Quantum Max Cut on a graph with 9 vertices and 13 edges

On 9 qubits, hᵢⱼ = (1 − SWAPᵢⱼ)/2 projects on a singlet. Bound the top eigenvalue λ of Σ hᵢⱼ over the 13 edges 1–2, 1–4, 2–3, 2–5, 3–4, 4–5, 5–6, 5–8, 6–7, 6–9, 7–8, 7–9, 8–9.

Bounds are rounded outwards (lower ones down, upper ones up). Percentages come from the printed bounds, and the share of λ that the matching achieves is rounded down.

Any state's score bounds λ from below. A maximum cut, {1,3,5,7,9} | {2,4,6,8}, misses 7–9, and scores 12/2 as a product state. Singlets on the matching 2–5, 3–4, 6–9, 7–8 leave 1/4 on the other edges, and score 4 + 9/4 = 6.25.

From above, a star of d edges has Σh ≤ (d+1)/2, so the positive parts of 2⟨h⟩ − 1 form a fractional matching. Its dual, yᵢ + yⱼ ≥ 1 with y = 1/2 on every vertex, gives λ ≤ (13 + 4.5)/2 = 8.75.

Squares of Hermitian operators are nonnegative, and expand by h² = h and {hᵢⱼ, hᵢₖ} = (hᵢⱼ + hᵢₖ − hⱼₖ)/2. Images are under the 16 symmetries generated by (7 9), (6 8), (2 4) and (1 3).
  (9 − 5(h₁₂ + h₂₃) − 3h₂₅)² = 81 − 45(h₁₂ + h₂₃) − 30h₂₅ − 12.5h₁₃ − 7.5(h₁₅ + h₃₅), weight 2, 2 images
  (5 − 2(h₂₅ + h₄₅ + h₅₆ + h₅₈))² = 25 − 10(h₂₅ + h₄₅ + h₅₆ + h₅₈) − 2(h₂₄ + h₂₆ + h₂₈ + h₄₆ + h₄₈ + h₆₈), weight 3
  (2 − (h₅₆ + h₆₇ + h₆₉))² = 4 − 2(h₅₆ + h₆₇ + h₆₉) − 0.5(h₅₇ + h₅₉ + h₇₉), weight 30, 2 images
  (3 − 2(h₆₇ + h₆₉ + h₇₉))² = 9 − 6(h₆₇ + h₆₉ + h₇₉), weight 5, 2 images
The weighted sum is ≥ 0, with constant 2×2×81 + 3×25 + 2×30×4 + 2×5×9 = 729. Dropping non-edges, each coefficient of −h should reach 90:
  1–2, 1–4, 2–3, 3–4: 2×45 = 90
  2–5, 4–5: 2×30 + 3×10 = 90
  5–6, 5–8: 3×10 + 30×2 = 90
  6–7, 6–9, 7–8, 8–9: 30×2 + 5×6 = 90
  7–9: 2×30×0.5 + 2×5×6 = 90
So λ ≤ 729/90 = 8.1.

Diagonalization certifies 7.82871 ≤ λ ≤ 7.82872. Measured from the lower end, the stars are 12% off and these squares 3.5%. At level k of a hierarchy, a semidefinite program finds the best sum of squares of degree-k polynomials in Paulis or swaps:
  Pauli level 1 (14 moments): λ ≤ 11.5001, 47% off
  swap level 1 (89 moments): λ ≤ 7.8925, 0.81% off
  Pauli level 2 (89 moments): λ ≤ 7.8524, 0.30% off
  swap level 1 plus products of two edges (152 moments, 0.2 s): λ ≤ 7.82872, <0.001% off

Uncertified ⟨h⟩ at swap level 1 (in brackets, the top eigenstate), for one edge of each symmetry class: 0.69 (0.70) on 1–2, 0.58 (0.57) on 2–5, 0.60 (0.57) on 5–6, 0.68 (0.70) on 6–7, 0.04 (0.00) on 7–9. The relaxation puts 4.037 on the 10 pairs within {5…9}, where a total spin ≥ 1/2 allows (5 − 1)(5 + 3)/8 = 4. That constraint alone gives 7.8784, closing 22% of the gap.

Total spin 9/2 scores 0. For each lower total spin S, the top eigenvalue, and its bound from swap level 1 with ⟨hS²⟩ = S(S+1)⟨h⟩ imposed:
  S = 7/2, irrep [8,1], dimension 9 − 1 = 8: 3; bound 3.001
  S = 5/2, irrep [7,2], dimension 36 − 9 = 27: x/2 ≈ 5.148, where x³ − 16x² + 63x − 44 = 0; bound 5.350
  S = 3/2, irrep [6,3], dimension 84 − 36 = 48: 6.755; bound 6.973
  S = 1/2, irrep [5,4], dimension 126 − 84 = 42: 7.829; bound 7.887
Only S = 1/2 has a bound reaching λ.

By the printed squares alone, the matching achieves 6.25/8.1 ≥ 77.1% of λ.